Bounds on the lowest ²Σ⁺ and ⁴Σ⁺ levels of BH₃⁵⁺ (line, R = 0.8 bohr)

Three electrons move in the continuum around fixed nuclei: H(1), B, H(2) and H(3) lie on a line in that order, with spacing R, where R = 0.8. In atomic units Ĥ = h₁ + h₂ + h₃ + 1/r₁₂ + 1/r₁₃ + 1/r₂₃, with h = −∇²/2 − 1/r_H(1) − 5/r_B − 1/r_H(2) − 1/r_H(3). Energies omit the nuclear repulsion, 1/0.8 + 2·5/0.8 + 1/1.6 + 5/1.6 + 1/2.4 ≈ 17.917. The point group is C∞v, of whose rotations about the z axis only multiples of 45° are used to sort the states. In each of the sectors ²Σ⁺ (totally symmetric) and ⁴Σ⁺, the levels are E₀ ≤ E₁ ≤ …, with each multiplet counted once. Enclose E₀.

Bounds are rounded outwards (lower ones and ρ down, upper ones up). Percentage gaps come from the printed numbers.

The simplest bound unites the centres. With the hydrogen-like g_A = −∇²/2 − 8/r_A, h = (1/8)g_H(1) + (5/8)g_B + (1/8)g_H(2) + (1/8)g_H(3), so dropping the repulsion and filling each g's shells gives at least −72 for doublets (1s² 2s) and −48 for quartets (1s 2s 2p). The states of h below −1.56 are counted by the eigenvalues above 1 of its Birman–Schwinger kernel. Expanding that in 2024 Sturmians, with a bound on the rest, shows that eigenvalue number 31 is at most 0.945, so there are only 30: 10×σ + 6×π + 3×δ + φ. Gaussian orbitals |i⟩ approximate those, and 6×σ + 3×π + δ more allow for correlation. Bounds on their residuals prove h ≥ Σ eᵢ|i⟩⟨i| − 1.56(1 − P), where P projects on all 44. These are the main ones used below, with their radius about the centre of charge, their mean inverse distance from each kind of centre (which shows where they sit) and their e:

orbital | √⟨r²⟩ | ⟨1/r_H(1)⟩ | ⟨1/r_B⟩ | ⟨1/r_H(2)⟩ | ⟨1/r_H(3)⟩ | e
1σ | 0.398 | 1.25 | 5.00 | 1.26 | 0.63 | −15.633
2σ | 0.894 | 1.03 | 1.38 | 1.87 | 0.97 | −6.687
3σ | 1.16 | 1.53 | 1.48 | 0.86 | 0.60 | −5.749
1π | 0.957 | 0.94 | 1.41 | 0.99 | 0.60 | −5.578
4σ | 1.5 | 0.70 | 0.90 | 0.99 | 1.29 | −3.939
5σ | 1.8 | 0.74 | 0.78 | 0.97 | 0.70 | −3.332
1δ | 1.7 | 0.62 | 0.73 | 0.66 | 0.50 | −3.010
1φ | 2.6 | 0.42 | 0.45 | 0.43 | 0.38 | −1.851

Without repulsion a configuration has its bare energy, the sum of its e. Bazley's projection restores part of the repulsion: by Cauchy–Schwarz, 1/r₁₂ is at least the operator that is (Q r₁₂ Q)⁻¹ on a set Q of orbital pairs and 0 elsewhere. One use of it is to split Ĥ into pairs, as half the sum of hᵢ + hⱼ + 2/rᵢⱼ. Each term is then above −20.130 (³Σ⁺) as a triplet and −25.955 (¹Σ⁺) as a singlet. That gives (3/4)(−20.130 − 25.955) ≥ −34.564 for doublets, which have on average 3/2 pairs of each kind, and (3/2)(−20.130) ≥ −30.195 for quartets, whose three pairs are all triplets. With the three projected repulsions kept together, a state with an electron outside P is only known to lie above the other two electrons' bound plus that electron's −1.56. That is a ceiling on the bounds, at −28.517 − 1.56 = −30.077 for doublets and −21.176 − 1.56 = −22.736 for quartets. With all pairs in Q, the sectors with the lowest bounds are:

sector | lowest configuration | bare | configurations | E₀ ≥
²Σ⁺ | (1σ)² 2σ | −15.633 − 15.633 − 6.687 = −37.953 | 3328 | −32.965
²Π | (1σ)² 1π | −15.633 − 15.633 − 5.578 = −36.844 | 4741 | −31.813
²Δ | (1σ)² 1δ | −15.633 − 15.633 − 3.010 = −34.276 | 3508 | −30.261
²Φ | (1σ)² 1φ | −15.633 − 15.633 − 1.851 = −33.117 | 2349 | ceiling
⁴Σ⁺ | 1σ 2σ 3σ | −15.633 − 6.687 − 5.749 = −28.069 | 1412 | −25.232
⁴Π | 1σ 2σ 1π | −15.633 − 6.687 − 5.578 = −27.898 | 2245 | −24.780
⁴Σ⁻ | 1σ (1π)² | −15.633 − 5.578 − 5.578 = −26.789 | 1076 | −23.636
⁴Δ | 1σ 2σ 1δ | −15.633 − 6.687 − 3.010 = −25.330 | 1628 | −22.977
⁴Φ | 1σ 1π 1δ | −15.633 − 5.578 − 3.010 = −24.221 | 1085 | ceiling

The next bare energies in ²Σ⁺ are (1σ)² 3σ at −37.015, (1σ)² 4σ at −35.205 and (1σ)² 5σ at −34.598. The next bare energies in ⁴Σ⁺ are 1σ 2σ 4σ at −26.259, 1σ 2σ 5σ at −25.652 and 1σ 3σ 4σ at −25.321. With Q limited to pairs of the lowest orbitals (52 s in all), the ceiling and the first two levels' bounds are:

orbitals | ²Σ⁺ ceiling | E₀ ≥ | E₁ ≥ | ⁴Σ⁺ ceiling | E₀ ≥ | E₁ ≥
2 | −30.526 | −34.716 | −33.570 | −22.943 | −27.050 | −25.323
3 | −30.452 | −33.499 | −32.832 | −22.848 | −25.470 | −25.228
5 | −30.445 | −33.492 | −32.825 | −22.848 | −25.470 | −25.228
8 | −30.433 | −33.455 | −32.682 | −22.829 | −25.446 | −24.602
13 | −30.424 | −33.412 | −32.668 | −22.807 | −25.415 | −24.038
18 | −30.405 | −33.387 | −32.607 | −22.800 | −25.378 | −23.799
30 | −30.395 | −33.367 | −32.583 | −22.794 | −25.361 | −23.792
37 | −30.343 | −33.279 | −32.508 | −22.774 | −25.322 | −23.733
44 | −30.077 | −32.965 | −32.150 | −22.736 | −25.232 | −23.677

For a normalized ψ of K symmetrized correlated Gaussians, λ = ⟨Ĥ⟩ is an upper bound and r = (Ĥ − λ)ψ is the residual. If λ < ρ ≤ E₁, then (Ĥ − E₀)(Ĥ − ρ) ≥ 0, which gives Temple's E₀ ≥ λ − ‖r‖²/(ρ − λ). Even with half its kinetic energy, h is certified to stay above −30. So with T the electrons' kinetic energy and any s > 0, Ĥ + c ≥ (T + s)/2 for c = 90 + s/2. Dividing the product by Ĥ + c discounts the residual's short wavelengths, and gives the weighted bound E₀ ≥ λ − μ(ρ + c)/(ρ − λ) for a certified μ ≥ 2⟨r|(T + s)⁻¹|r⟩. Both norms are rounded up far enough to cover the rounding of λ.

²Σ⁺ has ρ = −32.15, s = 20 and c = 100:

K | λ | ‖r‖² | μ | Temple's bound | weighted bound | seconds
4 | −32.280 | 211 | 0.482 | −1655.4 | −283.847 | 0.2
8 | −32.485 | 114 | 0.207 | −372.8 | −74.411 | 0.5
16 | −32.628 | 106 | 0.119 | −254.4 | −49.520 | 1.2
32 | −32.682 | 61.2 | 0.0478 | −147.8 | −38.779 | 3.4
64 | −32.702 | 37.5 | 0.0123 | −100.7 | −34.214 | 13
128 | −32.707 | 18.4 | 0.00299 | −65.8 | −33.072 | 51
256 | −32.7082 | 9.43 | 0.000581 | −49.7 | −32.7789 | 220

In the last row ρ − λ = 0.5582, so the weighted bound subtracts 0.000581·67.85/0.5582 ≤ 0.0707.

⁴Σ⁺ has ρ = −23.677, s = 20 and c = 100:

K | λ | ‖r‖² | μ | Temple's bound | weighted bound | seconds
4 | −24.716 | 144 | 0.433 | −163.4 | −56.524 | 0.3
8 | −24.970 | 107 | 0.242 | −107.8 | −39.255 | 0.8
16 | −25.119 | 84.0 | 0.123 | −83.4 | −31.630 | 1.8
32 | −25.176 | 54.4 | 0.0434 | −61.5 | −27.386 | 5.4
64 | −25.195 | 27.6 | 0.0120 | −43.4 | −25.799 | 17
128 | −25.200 | 17.1 | 0.00309 | −36.5 | −25.355 | 54
256 | −25.2015 | 8.58 | 0.000652 | −30.83 | −25.2342 | 200

In the last row ρ − λ = 1.5245, so the weighted bound subtracts 0.000652·76.323/1.5245 ≤ 0.0327.

Here are the lower bounds together. In brackets is each one's gap to the best upper bound, relative to the ionization energy (the ion's ground energy, from a separate trial function, less this level's upper bound: −28.287 + 32.708 = 4.421 for ²Σ⁺) and the mean electron repulsion (2.698 for ⁴Σ⁺).

method | ²Σ⁺ | ⁴Σ⁺
united centres | −72 (889%) | −48 (845%)
bare | −37.953 (119%) | −28.069 (106%)
pairs | −34.564 (42%) | −30.195 (185%)
Bazley, 44 orbitals | −32.965 (5.8%) | −25.232 (1.1%)
Temple | −49.7 (384%) | −30.83 (209%)
weighted | −32.7789 (1.6%) | −25.2342 (1.2%)
E₀ ∈ | [−32.7789, −32.7082] | [−25.232, −25.2015]

⁴Σ⁺ − ²Σ⁺ is in [7.4762, 7.5774], and the first row whose bound on ⁴Σ⁺ proves that order is "bare". Adding at least 17.916 for the centres puts ²Σ⁺ above −14.863, at least 7.609 above separated ground-state B³⁺ + H + H⁺ + H⁺ (at most −(5 − 5/16)² − 1/2 ≤ −22.472, by a screened 1s² trial function). Adding at least 17.916 for the centres puts ⁴Σ⁺ above −7.316, at least 6.184 above separated ground-state B⁴⁺ + H + H + H⁺ (−25/2 − 1/2 − 1/2 = −13.5). The lowest doublet is ²Σ⁺, as the same methods give ²Π ≥ −31.813, ²Δ ≥ −30.261 and at least −30.077 in every other sector. The lowest quartet is ⁴Σ⁺, as the same methods give ⁴Π ≥ −24.780, ⁴Σ⁻ ≥ −23.636, ⁴Δ ≥ −22.977 and at least −22.736 in every other sector. The last trial functions have these means, which are not bounds (Σ runs over the electrons or their pairs, and equivalent centres are averaged):

state | kinetic energy | r₁₂ | Σ1/rᵢⱼ | Σ1/r_H(1) | Σ1/r_B | Σ1/r_H(2) | Σ1/r_H(3)
²Σ⁺ | 24.722 | 0.955 | 4.828 | 3.277 | 10.448 | 4.280 | 2.463
⁴Σ⁺ | 19.178 | 1.37 | 2.698 | 3.664 | 7.460 | 3.820 | 2.293